Glauber dynamics of the Ising antiferromagnet on the honeycomb bilayer

Every site of the honeycomb bilayer (each site has 3 in-plane bonds and 1 interlayer bond) has a spin + or −. A configuration's weight has a factor 1/2 per bond with equal spins. At rate 1 each site is redrawn given the rest. Bound the generator's least nonzero decay rate Δ, for all large periodic systems whose sides are multiples of 6 cells.

All bounds and ranges are rounded outwards (lower limits down, upper ones up).

Dobrushin's bound. A one-site difference between two coupled copies heals at rate 1. It spreads to a neighbour no faster than its influence, the total variation by which it changes that neighbour's law. So Δ ≥ 1 − Σ influence. Throughout, outside neighbours are treated as independent, even if shared or adjacent, which only adds cases. A site's law, as one neighbour (the partner) changes, with one row for each value of its odds:
other neighbours | odds +:− without the partner | P(+) if the partner is +, − | influence
in-plane bond:
in-plane ++, interlayer + | 1:8 | 1/17, 1/5 | 12/85
in-plane ++, interlayer − | 1:2 | 1/5, 1/2 | 3/10
in-plane +−, interlayer − | 2:1 | 1/2, 4/5 | 3/10
in-plane −−, interlayer − | 8:1 | 4/5, 16/17 | 12/85
interlayer bond:
in-plane +++ | 1:8 | 1/17, 1/5 | 12/85
in-plane ++− | 1:2 | 1/5, 1/2 | 3/10
in-plane +−− | 2:1 | 1/2, 4/5 | 3/10
in-plane −−− | 8:1 | 4/5, 16/17 | 12/85
Here 1 − (3·0.3 + 1·0.3) is −1/5, so it fails.

Pairs. Minus the generator is a sum H of projectors hₓ = 1 − (conditional average over site x), which commute unless adjacent, so H² ≥ H + Σ{h,h′} over bonds. Also {h,h′} ≥ −c(h + h′), with c the two sites' maximal correlation given the rest. The largest distinct values:
bond | their odds without each other | joint weights | c²
in-plane | 1:2, 1:2 | [[1,4], [4,4]] | 12²/(5·8·5·8) = 9/100
interlayer | 1:2, 1:2 | [[1,4], [4,4]] | 12²/(5·8·5·8) = 9/100
So the largest c on each bond equals the largest influence, and this gains nothing on Dobrushin.

Clusters. A semidefinite program shares the products in H² among the bonds and the connected sets of k sites, so that each set's Σb{h,h′} + Σah is ≥ 0 for every boundary. Then Δ ≥ 1 − Σa, summed over the sets that contain a site.
k | shapes | boundary cases | Δ ≥ (each a constant) | Δ ≥ (each a depends on the neighbours) | unknowns in the latter | seconds
2 | 2 | 20 | fails (≈ −0.20) | fails (≈ −0.14) | 16 | 0.03
3 | 2 | 98 | fails (≈ −0.20) | fails (≈ −0.098) | 66 | 0.1
4 | 6 | 467 | fails (≈ −0.15) | fails (≈ −0.064) | 175 | 3

Upper bound. Δ ≤ ⟨H²⟩/⟨H⟩ for any test function. Take Σεₓuₓ, with u = 1, −1 on +, − and ε alternating in sign. With dₓ = hₓuₓ, the ratio is 1 + 2Σ_bonds Re(ε*ε′)⟨dd′⟩/Σ_sites |ε|²⟨d²⟩. Each average lies between its extremes over all boundary conditions of a surrounding patch:
patch | ⟨d²⟩ | ⟨dd′⟩ in-plane | ⟨dd′⟩ interlayer | Δ ≤
8 sites (0.01 s) | 0.379 to 0.716 | 0.066 to 0.209 | 0.072 to 0.196 | 0.623
10 sites (0.01 s) | 0.391 to 0.712 | 0.072 to 0.194 | 0.076 to 0.194 | 0.590
14 sites (0.04 s) | 0.415 to 0.693 | 0.08 to 0.184 | 0.083 to 0.189 | 0.534
20 sites (0.7 s) | 0.447 to 0.665 | 0.088 to 0.176 | 0.095 to 0.177 | 0.461
Per cell, the last is 1 + (−12·0.088 − 4·0.095)/(4·0.665). So Δ ≤ 0.461, and none of these lower bounds is positive.